Cutting isoindole into fragments: lower bounds in the Hubbard model

The molecule is C₈H₇N, with the SMILES c1ccc2c[nH]cc2c1. Its nine heavy atoms, numbered in that order, have one π orbital each, and the 10 bonds are 1–2–…–9, 1–9 and 4–8. The Hamiltonian is H = −t Σ hᵢⱼ + Σ εᵢnᵢ + U Σ nᵢ↑nᵢ↓, where hᵢⱼ = Σσ (c†ᵢσ cⱼσ + h.c.) hops along a bond. Here t = 1 and U = 3, so energies are in units of t. The site energy εᵢ is −3 on nitrogen 6, and 0 elsewhere.

We bound E₀, the lowest energy of this finite lattice model with 10 π electrons, using interacting pieces of at most six atoms.

Bounds are rounded outwards (lower ones down, upper ones up). Gaps and percentages come from the printed numbers.

From above, the best determinant found, which breaks spin symmetry with |n↑ − n↓| up to 0.64, gives −8.435 and a Lanczos vector of spin 0 over 15,876 determinants gives E₀ ≤ −9.372, with a hopping energy of −10.3. For a lower bound, put xᵢ = nᵢ − 1 and qᵢ = xᵢ²/2. Since Σxᵢ = 1, the on-site terms equal 3Σqᵢ − 3x₆ − 1.5, and any multiple μ(Σxᵢ − 1) can be subtracted. If H is cut into pieces, E₀ is at least the sum of their lowest eigenvalues, each taken over all electron numbers N and spins S (Anderson's bound).

Start with the stars (an atom and its neighbours). Each term is shared equally among those of the nine pieces that contain it. Here μ = 0.6, which leaves a constant of −0.9. Like pieces share a row.

piece | how many | N, S | energy ≥
−0.5(h₁₂ + h₂₃) + q₁ + q₂ + q₃ − 0.2(x₁ + x₂ + x₃) | 2 | 3, 1/2 | −0.911
−0.5(h₁₉ + h₈₉) + q₁ + q₉ + 0.75q₈ − 0.2(x₁ + x₉) − 0.15x₈ | 2 | 3, 1/2 | −0.940
−0.5(h₃₄ + h₄₅ + h₄₈) + q₃ + q₅ + 0.75(q₄ + q₈) − 0.2(x₃ + x₅) − 0.15(x₄ + x₈) | 2 | 4, 1 | −1.244
−0.5(h₄₅ + h₅₆) + 0.75q₄ + q₅ + q₆ − 0.15x₄ − 0.2x₅ − 1.2x₆ | 2 | 4, 0 | −1.555
−0.5(h₅₆ + h₆₇) + q₅ + q₆ + q₇ − 0.2(x₅ + x₇) − 1.2x₆ | 1 | 4, 0 | −1.238

So E₀ ≥ −0.9 − 2×0.911 − 2×0.940 − 2×1.244 − 2×1.555 − 1.238 = −11.438. The pieces' ground states disagree: ⟨h₄₅⟩ is 1.07 in {3, 4, 5, 8} but 1.72 in {4, 5, 6} (the symmetry-averaged trial state has 1.21), and ⟨q₄⟩ is 0.105 in {4, 7, 8, 9} but 0.199 in {3, 4, 5, 8} (the trial state has 0.170). Moving a little of a term to the piece where it contributes the higher energy raises the sum.

The next table tunes the shares, then adds a free-electron piece that spans the whole graph (its minimum is −Σ|one-electron levels|), and then lets overlapping pieces trade terms Sᵢ·Sⱼ, xᵢxⱼ and longer hops that cancel in the sum. Each entry has its own tuned μ.

pieces | how many | atoms in each | equal | tuned | free piece | trades | gap/hopping energy | seconds
bonds | 10 | 2 | −15.611 | −15.277 | −12.401 | −12.401 | 29% | 1.2
stars | 9 | 3–4 | −11.428 | −10.378 | −10.378 | −10.297 | 9.0% | 1.8
connected triples | 13 | 3 | −11.919 | −11.220 | −10.935 | −10.740 | 13% | 2.5
pentagons and hexagons | 2 | 5–6 | −10.577 | −10.537 | −10.304 | −10.185 | 7.9% | 4.4
connected sets of four | 19 | 4 | −11.598 | −10.113 | −10.113 | −9.854 | 4.7% | 7.2
bonds with all their neighbours | 10 | 4–6 | −10.888 | −9.957 | −9.957 | −9.695 | 3.1% | 14

For the bonds with all their neighbours, the three steps remove 61%, 0% and 17% of the equal shares' gap. The connected sets of four end above the pentagons and hexagons, although the latter have up to six atoms.

Here is a whole certificate on the bonds with all their neighbours, with the shares from the column “tuned” rounded. Here μ = 0.42, which leaves a constant of −1.08. One piece is left with no terms. Copies are images under the symmetry (1↔2, 3↔9, 4↔8, 5↔7). A piece's slack is its mean in the symmetry-averaged trial state less its bound.

piece | copies | N, S | energy ≥ | slack
−0.34h₁₂ − 0.8h₂₃ − 0.36h₃₄ + 0.28q₁ + 1.84q₂ + 2.61q₃ + 0.11q₄ − 0.12x₁ − 0.17x₂ − 0.28x₃ − 0.13x₄ | 2 | 5, 1/2 | −1.183 | 0.137
−0.32h₁₂ − 0.2(h₁₉ + h₂₃) + 0.88(q₁ + q₂) + 0.22(q₃ + q₉) − 0.13(x₁ + x₂) − 0.12(x₃ + x₉) | 1 | 4, 0 | −0.590 | 0.050
−0.01h₈₉ + 0.02(q₈ + q₉) | 2 | 2, 0 | −0.013 | 0.010
−0.63h₃₄ − 0.94h₄₅ − 0.5h₄₈ − 0.56h₅₆ + 0.15q₃ + 2.9q₄ + 2.39q₅ + 0.71q₆ − 0.02q₈ − 0.02x₃ − 0.28x₄ − 0.3x₅ − 0.82x₆ − 0.01x₈ | 2 | 5, 1/2 | −2.233 | 0.115
−0.06h₄₅ − 0.25h₅₆ − 0.19h₆₇ − 0.01q₄ + 0.47q₅ + 0.79q₆ + 0.14q₇ − 0.08x₅ − 0.89x₆ − 0.04x₇ | 2 | 4, 0 | −0.729 | 0.019

So E₀ ≥ −1.08 − 2×1.183 − 0.590 − 2×0.013 − 2×2.233 − 2×0.729 = −9.986. The slacks of all copies add up to 0.612, which is this certificate's gap up to rounding, and 45% of that lies in the piece on {1, 2, 3, 4} and its image. The best entry in the table of all the cuts gives −9.695 ≤ E₀ ≤ −9.372.